Using the spin of an open shell in a 2-RDM bound: 6 electrons in 6 orbitals of MgC at 1.76 Å

MgC, with its nuclei 1.76 Å apart along z. We keep 6 electrons in 6 localized ROHF/cc-pVDZ orbitals of the triplet, and freeze the other 12. Filled in the mean field: 1 = σ(Mg–C), 2 = σ′(Mg–C). Half filled: 3 = px(C), 4 = py(C). Empty: 5 = σ*′(Mg–C), 6 = σ*(Mg–C).

H = Σ h_pq E_pq + ½ Σ (pq|rs)(E_pq E_rs − δ_qr E_ps), where E_pq = a_p†a_q + b_p†b_q, and a and b annihilate up and down electrons. Our bounds are for this finite model, defined by these rounded integrals, with h_pq = h_qp, (pq|rs) = (qp|rs) = (rs|pq) and all others zero. Repulsion integrals under 4 were replaced by their mean field. All energies are in millihartree.
h11 = −2857, h22 = −1867, h33 = −2400, h44 = −2400, h55 = −1916, h66 = −1410, h12 = 89, h15 = 172, h16 = 298, h25 = 581, h26 = −66, h56 = −287
(11|11) = 556, (11|22) = 353, (11|33) = 514, (11|44) = 514, (11|55) = 398, (11|66) = 322, (22|22) = 306, (22|33) = 332, (22|44) = 332, (22|55) = 317, (22|66) = 258, (33|33) = 518, (33|44) = 467, (33|55) = 364, (33|66) = 304, (44|44) = 518, (44|55) = 364, (44|66) = 304, (55|55) = 351, (55|66) = 272, (66|66) = 252
(12|12) = 55, (13|13) = 103, (14|14) = 103, (15|15) = 64, (16|16) = 42, (23|23) = 18, (24|24) = 18, (25|25) = 116, (26|26) = 18, (34|34) = 25, (35|35) = 15, (36|36) = 17, (45|45) = 15, (46|46) = 17, (56|56) = 36
(11|12) = −21, (11|15) = −59, (11|16) = −92, (11|25) = −153, (11|26) = 15, (11|56) = 83, (22|12) = −14, (22|16) = −29, (22|25) = −59, (22|26) = 10, (22|56) = 24, (33|12) = −33, (33|15) = −37, (33|16) = −77, (33|25) = −137, (33|26) = 18, (33|56) = 71, (44|12) = −33, (44|15) = −37, (44|16) = −77, (44|25) = −137, (44|26) = 18, (44|56) = 71, (55|12) = −14, (55|15) = −21, (55|16) = −55, (55|25) = −77, (55|56) = 36, (66|12) = 13, (66|15) = −35, (66|16) = −31, (66|25) = −34, (66|26) = 11, (66|56) = 27
(12|15) = −46, (12|16) = 5, (12|25) = 45, (12|26) = 5, (13|23) = −12, (13|35) = −6, (13|36) = −11, (14|24) = −12, (14|45) = −6, (14|46) = −11, (15|16) = 25, (15|56) = −23, (16|25) = 36, (16|26) = 8, (16|56) = −25, (23|35) = −12, (23|36) = 5, (24|45) = −12, (24|46) = 5, (25|26) = −4, (25|56) = −48, (26|56) = 6, (35|36) = 5, (45|46) = 5

How cheaply can we narrow the window on the energy E of the lowest triplet, and how much comes from its spin alone? The variational 2-RDM (two-electron reduced density matrix) lower bound, or bootstrap, is a semidefinite program. Its unknowns are the one- and two-body moments (expectation values), and it minimizes ⟨H⟩ under conditions that the true state meets. The moments that it finds, the minimizer, need not be those of any state. They can be taken real, and averaged over spin rotations and the changes of orbitals' signs that leave H unchanged. For an open shell, averaging over rotations makes the program smaller but the bound weaker. We start with the sum rules ⟨N⟩ = 6, ⟨E_pq N⟩ = 6⟨E_pq⟩ and ⟨S²⟩ = 2, and with ⟨O†O⟩ ≥ 0 for every O that removes two electrons (the P condition), adds two (Q) or moves one (G). Our plan from the start is to take the state with Sz = S in place of the average over rotations. In the first step we compare that with some cheap conditions, and then we set a target for the gap. At each later step we try further conditions, going on to larger ones, up to a limit, if none gains much. We shortlist them by their results, and from that list keep the cheapest that meets the target, or else the cheapest that gains at least three quarters as much as the best.

For orbital 1, say, α1 = a1†a1, β1 = b1†b1, α1′ = 1 − α1, n1 = E11, m1 = 2 − n1, S1 is its spin, and s1 and d1 project on single and double occupation. A configuration lists the number of electrons in each orbital. The upper bound comes from a trial state, here the lowest triplet eigenvector, at −8572.826. Its main configurations, with their weights rounded down, are 221100 69.5%, 211110 13.9%, 201120 13.5%, 211101 0.98%, 201111 0.50%, 121110 0.40%. Numbers are computed in floating point unless they are called proved. Proved bounds are rounded outwards. Unproved energies and gains can be off by 1 in their last digit, as we round them so that they add up. Working uses the printed numbers, an expectation value given without working uses the unrounded moments, and a 0 may be a small number rounded.

Step 1. P, Q and G give −8581.910, which leaves a gap of 9.084. We show a few of the moments, rounded, in units of 10⁻⁴. We mostly pick ones that differ a lot from the trial state's, or that a test below depends on.
moment | meaning | trial state | minimizer
d6 | σ*(Mg–C) doubly occupied | 16 | 65
S2·S4 | spin correlation of σ′(Mg–C) and py(C) | −362 | −56
S3·S5 | spin correlation of px(C) and σ*′(Mg–C) | −315 | −6
S3·S6 | spin correlation of px(C) and σ*(Mg–C) | −82 | −142
S4·S5 | spin correlation of py(C) and σ*′(Mg–C) | −315 | −6
S4·S6 | spin correlation of py(C) and σ*(Mg–C) | −82 | −142
E52² | a pair from σ′(Mg–C) to σ*′(Mg–C) | −6162 | −7159
Against the trial state, the minimizer changes the terms of H that move no electrons by +13.03. Among the others, it saves most on moving a pair from σ′(Mg–C) to σ*′(Mg–C) (−11.56).

In this step we search separately for inequalities that involve the total spin, and reserve up to two numbered tests for them, even if other kinds of test promise more. To find the other numbered tests, we scan thousands of simple inequalities at the minimizer, and pick a few that it breaks, favouring short ones with a large estimated gain.

(1) While σ*(Mg–C) holds one electron, the other orbitals have spin ½ or 3/2, to make 1 in all. Then S6·S = ½(S² + S6² − (S − S6)²) is 1 or −½. So S6·S ≥ −½ s6.
⟨S6·S⟩ = ⟨¾ s6 + S1·S6 + S2·S6 + S3·S6 + S4·S6 + S5·S6⟩ = ¾(185) + (−30) + (−59) + (−142) + (−142) + (−61) ≈ −295
⟨½ s6 + S6·S⟩ = ½(185) + (−295) = −202.5, which is impossible. The trial state gives 10.9.

Erdahl's T1 condition is ⟨O†O + OO†⟩ ≥ 0 for any sum O of products of three annihilators. The three-body terms cancel.
(2) This tests the amplitude for moving an electron from σ′(Mg–C) to σ*′(Mg–C) with the T1 operators u = a2b4a5, v = a2b2a4 and w = a4a5b5, writing (u,v) for ⟨u†v + vu†⟩.
(u,u) = ⟨α2β4α5 + α2′β4′α5′⟩ = ⟨α2′ − α2′β4 − α2′α5 + β4α5⟩ = 2034 − 1013 − 1835 + 1023 = 209
(v,v) = ⟨α2β2α4 + α2′β2′α4′⟩ = ⟨α4 + α2′β2′ − α2′α4 − β2′α4⟩ = 4994 + 1793 − 1050 − 1013 = 4724
(w,w) = ⟨α4α5β5 + α4′α5′β5′⟩ = ⟨1 − α4 − α5 − β5 + α4α5 + α4β5 + α5β5⟩ = 10000 − 4994 − 2027 − 2027 + 1019 + 1023 + 1737 = 4731
(u,v) = ⟨a5†b4†b2a4⟩ = 1352
(u,w) = ⟨−a4†b5†b4a2⟩ = −1352
(v,w) = ⟨a5†b5†b2a2⟩ = −3579
For O = 5u − v + w, (O,O) = 25(209) + 4724 + 4731 − 10(1352) + 10(−1352) − 2(−3579) = −5202, which is impossible. The trial state gives 3021.

(3) W = 3 S4·S6 + 2 S3·S6 vanishes unless σ*(Mg–C) has an unpaired electron. If only orbital 4 has one too, W ≥ −9/4, and if only 3 has, W ≥ −3/2. If both have, W is 5/4 in the quartet and −5/4 ± ½√7 in the doublets. So, rounding down, W ≥ −(21/8) s6.
⟨(21/8) s6 + 3 S4·S6 + 2 S3·S6⟩ = (21/8)(185) + 3(−142) + 2(−142) ≈ −224, which is impossible. The trial state gives 145. Mixing in 224/369 ≈ 61% of the trial state would repair it, so alone it can close at most that much of the gap.

T2 is like T1, but for products of a creator followed by two annihilators. T2′ extends T2 by letting each of its two squares add its own single annihilators, on any of the same orbitals, to O. Braces limit O to some orbitals. Three sets in braces give the orbitals for each of O's three factors. Doublet or quartet limits O to that spin. We can ask that a few orbitals have a positive reduced density matrix, with only the electron numbers and spins that the other orbitals can complete. Its higher moments are new unknowns, shared with any other condition on those orbitals.
A condition's cost is its number of Lagrange multipliers: one for an equation or inequality, and r(r + 1)/2 for each spin block with r rows, which makes 2034 for P, Q and G. Its least eigenvalue is that of its matrix at the current minimizer, in the moments' units, with a row for each distinct product of operators. Its gain is the rise in the bound when we add it and solve again. A density matrix has a row for each allowed state. Higher moments are chosen to make the least eigenvalue as large as possible, even where kept conditions share them.
Instead of averaging over rotations, we can take the member |ψ⟩ of the multiplet with Sz = S. Its up and down moments are then separate unknowns, the sum rules say that N↑ − 4, N↓ − 2 and S₊ = Σ a_p†b_p annihilate it, and each block has one change in Sz instead of one spin.
To search for good orbitals for a type of condition, we estimate the gains of many choices, solve with up to three of the most promising, and list the best. Other candidates may just take the orbitals of a numbered test. In all we solve with 16 conditions, and list 11.
condition | cost | least eigenvalue | gain
(1) alone | 1 | – | 0.352
(3) alone | 1 | – | 0.073
(1) for every choice of orbitals | 6 | – | 0.352
T1 on {4}{2,5}{2,5} | 11 | −400 | 1.179
T1 on {2,4,5} | 37 | −400 | 1.181
density matrix of {3,4,6} | 103 | −3.1 | 0.120
quartet T1 | 210 | −24 | 0.519
quartet T2 on {1,4,5,6}†{1,4,5,6}{2,4,5,6} | 820 | −101 | 1.399
T2′ on {2,3,5}†{3,4}{2,3,5} | 981 | −655 | 2.649
T2 on {1,2,5,6}†{3,4}{1,2,5} | 1476 | −495 | 4.335
P, Q and G for Sz = S | 5772 | – | 7.511
Taking Sz = S gains most in this table, but we put a low cap on the others' cost. Adding all of T1 instead would gain 7.272 at a cost of 2695. As planned, we take Sz = S from now on, and the gap falls to 1.573. We set a target of 0.1.

Step 2.
moment | meaning | trial state | minimizer
n6 | electrons in σ*(Mg–C) | 244 | 284
m1n6 | holes in σ(Mg–C) times electrons in σ*(Mg–C) | 123 | 187
α2 − β2 | spin density of σ′(Mg–C) | 719 | 740
α6 − β6 | spin density of σ*(Mg–C) | −95 | −108
E61E52 | electrons from σ(Mg–C) to σ*(Mg–C) and from σ′(Mg–C) to σ*′(Mg–C) | −814 | −945

Spin-resolved P, Q and G count only the part of O|ψ⟩ whose spin equals its Sz = M ≥ 0. With O′ = [S₊, O] and O″ = [S₊, O′], its squared norm is ⟨O†O⟩ − ⟨O′†O′⟩/(2M + 2) + ⟨O″†O″⟩/(2(2M + 2)(2M + 3)).
(4) O = 3 b6†a6 + 2 b5†a6 leads to M = 0, and has O′ = 2 a5†a6 − 2 b5†b6 + 3 a6†a6 − 3 b6†b6 and O″ = −4 a5†b6 − 6 a6†b6.
⟨O†O⟩ = ⟨13 α6 − 4 β5α6 − 9 α6β6 − 12 b6†b5α6⟩ = 13(88) − 4(28) − 9(29) − 12(15) = 591
⟨O′†O′⟩ = ⟨13 α6 + 13 β6 − 4 α5α6 − 8 a5†b6†b5a6 − 4 β5β6 − 18 α6β6 − 12 a6†a5β6 − 12 b6†b5α6⟩ = 13(88) + 13(196) − 4(37) − 8(18) − 4(17) − 18(29) − 12(15) − 12(15) = 2450
⟨O″†O″⟩ = ⟨52 β6 − 16 α5β6 − 36 α6β6 − 48 a6†a5β6⟩ = 52(196) − 16(78) − 36(29) − 48(15) = 7180
So the part with that spin has a squared norm proportional to 12⟨O†O⟩ − 6⟨O′†O′⟩ + ⟨O″†O″⟩ = 12(591) − 6(2450) + 7180 = −428, which is impossible. The trial state gives 456. So alone it can close at most 428/884 ≈ 48% of the gap.

We solve with 11 conditions, and list 8.
condition | cost | least eigenvalue | gain
(4) alone | 1 | – | 0.005
density matrix of {2,5,6} | 205 | – | 0.427
T1 on {1,2,5,6} | 620 | −26 | 1.024
density matrices of {1,2,5}, {1,2,6}, {1,5,6} and {2,5,6} | 820 | – | 1.124
spin-resolved Q | 906 | −27 | 0.212
spin-resolved P | 906 | −34 | 0.134
T2 on {2,5,6}†{2,6}{2,5,6} | 1212 | −20 | 0.153
spin-resolved G | 3960 | −80 | 0.451
We keep T1 on {1,2,5,6}, and the gap falls to 0.549.

Step 3. The unit is now 10⁻⁵.
moment | meaning | trial state | minimizer
s3 | px(C) singly occupied | 100000 | 99854
s4 | py(C) singly occupied | 100000 | 99854
α2 − β2 | spin density of σ′(Mg–C) | 7193 | 7446
α3 − β3 | spin density of px(C) | 92569 | 92389
E61 | an electron from σ(Mg–C) to σ*(Mg–C) | 4517 | 4696

(5) O = 2 a1a6 − a5a6 leads to M = 0, and has O′ = 2 a6b1 − a6b5 + 2 b6a1 − b6a5 and O″ = −4 b6b1 + 2 b6b5.
⟨O†O⟩ = ⟨4 α6 − 4 α1′α6 + α5α6 − 4 a5†a1α6⟩ = 4(791) − 4(249) + 317 − 4(28) = 2373
⟨O′†O′⟩ = ⟨4 α6 + 4 β6 − 4 β1′α6 − 4 α1′β6 − 8 a1†b6†b1a6 + β5α6 + α5β6 − 2 a5†b6†b5a6 + 4 a6†b5†b6a1 − 4 b5†b1α6 − 4 a5†a1β6 + 4 a5†b6†b1a6⟩ = 4(791) + 4(1823) − 4(351) − 4(177) − 8(124) + 175 + 745 − 2(162) + 4(66) − 4(9) − 4(52) + 4(127) = 8476
⟨O″†O″⟩ = ⟨16 β6 − 16 β1′β6 + 4 β5β6 − 16 b5†b1β6⟩ = 16(1823) − 16(664) + 4(113) − 16(−64) = 20020
So the part with that spin has a squared norm proportional to 12⟨O†O⟩ − 6⟨O′†O′⟩ + ⟨O″†O″⟩ = 12(2373) − 6(8476) + 20020 = −2360, which is impossible. The trial state gives 937. So alone it can close at most 2360/3297 ≈ 72% of the gap.

We solve with 12 conditions, and list 9.
condition | cost | least eigenvalue | gain
(5) alone | 1 | – | 0.007
density matrix of {1,5,6} | 205 | – | 0.167
density matrices of {1,2,5}, {1,5,6} and {2,5,6} | 615 | – | 0.280
T1 on {1,2,3,6} | 620 | −36 | 0.001
T1 on {3}{1,2,3,5}{1,2,5,6} | 692 | −63 | 0.037
spin-resolved P | 906 | −190 | 0.052
spin-resolved Q | 906 | −112 | 0.042
T2 on {1,5,6}†{1}{1,2,5,6} | 1020 | −19 | 0.006
spin-resolved G | 3960 | −546 | 0.157
We keep the density matrices of {1,2,5}, {1,5,6} and {2,5,6}, and the gap falls to 0.269.

Step 4. The unit is now 10⁻⁴.
moment | meaning | trial state | minimizer
s3 | px(C) singly occupied | 10000 | 9994
s4 | py(C) singly occupied | 10000 | 9994
α2 − β2 | spin density of σ′(Mg–C) | 719 | 726
α5 − β5 | spin density of σ*′(Mg–C) | 792 | 801
E61E52 | electrons from σ(Mg–C) to σ*(Mg–C) and from σ′(Mg–C) to σ*′(Mg–C) | −814 | −866
Against the trial state, the minimizer changes the terms of H that move no electrons by +0.540. Among the others, it saves most on moving two electrons from σ(Mg–C) and σ′(Mg–C) to σ*′(Mg–C) and σ*(Mg–C) (−0.377), then an electron from σ(Mg–C) to σ*(Mg–C) (−0.170), then a pair from σ(Mg–C) to σ*(Mg–C) (−0.126).

We solve with 13 conditions, and list 9.
condition | cost | least eigenvalue | gain
T1 on {2,3,4} | 92 | −0.52 | 0.001
T2 on {3,4} | 116 | −0.53 | 0.000
density matrix of {1,3,4} | 205 | – | 0.002
density matrix of {1,5,6} | 205 | – | 0.000
T1 on {3,4}{3,4}{1,2,4,6} | 318 | −1.5 | 0.005
density matrices of {1,3,4}, {2,3,4}, {3,4,5} and {3,4,6} | 820 | – | 0.003
spin-resolved Q | 906 | −8.7 | 0.025
spin-resolved P | 906 | −9.6 | 0.025
spin-resolved G | 3960 | −35 | 0.105
The last addition has cut the gain of the density matrix of {1,5,6} from 0.167 to 0.000. We keep spin-resolved G, and the gap falls to 0.164.

Step 5. The unit is now 10⁻⁵.
moment | meaning | trial state | minimizer
s3 | px(C) singly occupied | 100000 | 99939
s4 | py(C) singly occupied | 100000 | 99939
α3 − β3 | spin density of px(C) | 92569 | 92509
α4 − β4 | spin density of py(C) | 92569 | 92509
E61E52 | electrons from σ(Mg–C) to σ*(Mg–C) and from σ′(Mg–C) to σ*′(Mg–C) | −8138 | −8512

We solve with 17 conditions, and list 11.
condition | cost | least eigenvalue | gain
T2 on {3,4} | 116 | −4.4 | 0.001
density matrix of {1,3,4} | 205 | – | 0.003
T1 on {3,4}{3,4}{1,2,4,6} | 318 | −15 | 0.007
density matrices of {1,3,4}, {2,3,4} and {3,4,5} | 615 | – | 0.003
T1 on {1,2,3,4} | 620 | −13 | 0.006
density matrices of {1,3,4}, {2,3,4}, {3,4,5} and {3,4,6} | 820 | – | 0.003
spin-resolved P | 906 | −3.3 | 0.002
spin-resolved Q | 906 | −3.8 | 0.002
T2′ on {1,3,4} | 1896 | −4.4 | 0.002
T1 on {1,2,3,4,6} | 2660 | −18 | 0.015
T2 on {1,2,5,6}†{2,5,6}{1,2,5,6} | 7740 | −34 | 0.071
We keep T2 on {1,2,5,6}†{2,5,6}{1,2,5,6}, and the gap falls to 0.093.

That meets the target. All three spin-resolved conditions, in place of our additions, would leave 1.015. Leaving out each addition in turn would lose 0.050, 0.037, 0.096 and 0.071. For comparison, P, Q and G for Sz = S would leave 0.349 with all of T1 at a cost of 8610, or 0.011 with all of T2′ at a cost of 109632.

For the conditions that we kept, the Lagrange multipliers write H as a constant plus terms with nonnegative expectation values (a sum-of-squares certificate, too long to print). Rounding them and the trial state, checking in exact arithmetic and rounding the result outwards proves −8572.919 ≤ E ≤ −8572.825.
Evaluating the certificate in the trial state shows where the remaining gap is, rounded so as to add up: 0.005 in P, 0.004 in Q, 0.009 in G, 0.002 in T1 on {1,2,5,6}, 0.008 in the density matrices of {1,2,5}, {1,5,6} and {2,5,6}, 0.033 in spin-resolved G and 0.032 in T2 on {1,2,5,6}†{2,5,6}{1,2,5,6}.